Bounds without integrals for a quartic potential in three dimensions

(a) A particle in three dimensions has H = −∇² + V with V = 2r⁴ + 2r³ + r²/2 (ħ²/2m = 1). E₀ is its lowest energy. Enclose E₀ between the extremes of local energies.
(b) As in (a), with V = 4r⁴ + 2r³ + r²/2.
(c) As in (a), with V = 9r⁴ + 2r³ + r²/2.

Bounds are rounded outwards (lower ones down, upper ones up). Gaps and percentages come from the rounded numbers as printed.

(a) The ground state has no node, so work among radial states. Here ∇²ψ = ψ″ + 2ψ′/r, with weight r².

The positive function φ = exp(−∫W dr) has the local energy U = Hφ/φ = V + div W − W², where div W = W′ + 2W/r. Barta's inequality gives E₀ ≥ inf U. If φ has finite energy, its energy is an average of U, so E₀ ≤ sup U too.

With W = br² + ar, U = (2 − b²)r⁴ + (2 − 2ab)r³ + (1/2 − a²)r² + 4br + 3a, and inf U is largest near a = 2.03 and b = 0.552. For W = r²/2 + 33r/16,
  div W = 2r + 99/16 and W² = r⁴/4 + 33r³/16 + 1089r²/256
  U = 7r⁴/4 − r³/16 − 961r²/256 + 2r + 99/16
  U − 241/40 = 7r⁴/4 − r³/16 − 961r²/256 + 2r + 13/80 = r(r − 7/8)²(7r/4 + 3) + (5/32)(r − 19/20)² + 11/512 ≥ 0
so E₀ ≥ 241/40 = 6.025.

The same form can make sup U small instead. For W = 3r²/2 + 5r/4,
  div W = 6r + 15/4 and W² = 9r⁴/4 + 15r³/4 + 25r²/16
  U = −r⁴/4 − 7r³/4 − 17r²/16 + 6r + 15/4
  69/10 − U = r⁴/4 + 7r³/4 + 17r²/16 − 6r + 63/20 = (r − 3/4)²(r²/4 + 17r/8 + 51/2368) + (605/148)(r − 771/880)² ≥ 0
so E₀ ≤ 69/10 = 6.9. Here φ = e^(−r³/2 − 5r²/8) decays.

With W = kr² + br + a, U = (2 − k²)r⁴ + (2 − 2bk)r³ + (−2ak − b² + 1/2)r² + (4k − 2ab)r + 3b − a² + 2a/r, and inf U is largest near a = 0.133, b = 1.52 and k = 1.00. For W = r² + 3r/2 + 3/20,
  div W = 4r + 9/2 + 3/(10r) and W² = r⁴ + 3r³ + 51r²/20 + 9r/20 + 9/400
  U = r⁴ − r³ − 41r²/20 + 71r/20 + 1791/400 + 3/(10r)
  r(U − 94/15) = r⁵ − r⁴ − 41r³/20 + 71r²/20 − 2147r/1200 + 3/10 = (r − 9/20)²[r(r − 9/10)² + (17/10)(r − 1261/1360)² + 107/217600] + 19r/19200 + 789/200000 ≥ 0
so E₀ ≥ 94/15 > 6.266.

So 6.266 ≤ E₀ ≤ 6.900, a gap of 10% of the zero-point energy. Numerically (uncertified) E₀ ≈ 6.3297. On the same scale the lower bounds 6.025 and 6.266 miss it by 4.8% and 1.0%, and the upper by 9.0%.

(b) With W = br² + ar, U = (4 − b²)r⁴ + (2 − 2ab)r³ + (1/2 − a²)r² + 4br + 3a, and inf U is largest near a = 2.30 and b = 0.740. For W = 3r²/4 + 37r/16,
  div W = 3r + 111/16 and W² = 9r⁴/16 + 111r³/32 + 1369r²/256
  U = 55r⁴/16 − 47r³/32 − 1241r²/256 + 3r + 111/16
  U − 103/15 = (r − 17/20)²(55r²/16 + 35r/8 + 5/51) + 67r²/8160 + 11r/1920 ≥ 0
so E₀ ≥ 103/15 > 6.86.

The same form can make sup U small instead. For W = 2r² + 3r/2,
  div W = 8r + 9/2 and W² = 4r⁴ + 6r³ + 9r²/4
  U = −4r³ − 7r²/4 + 8r + 9/2
  63/8 − U = 4r³ + 7r²/4 − 8r + 27/8 = (r − 2/3)²(4r + 13/12) + 6(r − 25/36)² ≥ 0
so E₀ ≤ 63/8 < 7.88. Here φ = e^(−2r³/3 − 3r²/4) decays.

So 6.86 ≤ E₀ ≤ 7.88, a gap of 14% of the zero-point energy. Numerically (uncertified) E₀ ≈ 7.220. On the same scale the lower bound misses it by 5.0%, and the upper by 9.1%.

(c) With W = br² + ar, U = (9 − b²)r⁴ + (2 − 2ab)r³ + (1/2 − a²)r² + 4br + 3a, and inf U is largest near a = 2.77 and b = 1.08. For W = 5r²/4 + 11r/4,
  div W = 5r + 33/4 and W² = 25r⁴/16 + 55r³/8 + 121r²/16
  U = 119r⁴/16 − 39r³/8 − 113r²/16 + 5r + 33/4
  U − 33/4 = 119r⁴/16 − 39r³/8 − 113r²/16 + 5r = r(r − 4/5)²(119r/16 + 121/40) + 4r(r − 7/8)² + 7r²/400 + 3r/2000 ≥ 0
so E₀ ≥ 33/4 = 8.25.

The same form can make sup U small instead. For W = 3r² + 3r/2,
  div W = 12r + 9/2 and W² = 9r⁴ + 9r³ + 9r²/4
  U = −7r³ − 7r²/4 + 12r + 9/2
  29/3 − U = 7r³ + 7r²/4 − 12r + 31/6 = (r − 2/3)²(7r + 115/12) + (3/2)(r − 7/9)² ≥ 0
so E₀ ≤ 29/3 < 9.67. Here φ = e^(−r³ − 3r²/4) decays.

So 8.25 ≤ E₀ ≤ 9.67, a gap of 16% of the zero-point energy. Numerically (uncertified) E₀ ≈ 8.758. On the same scale the lower bound misses it by 5.8%, and the upper by 10%.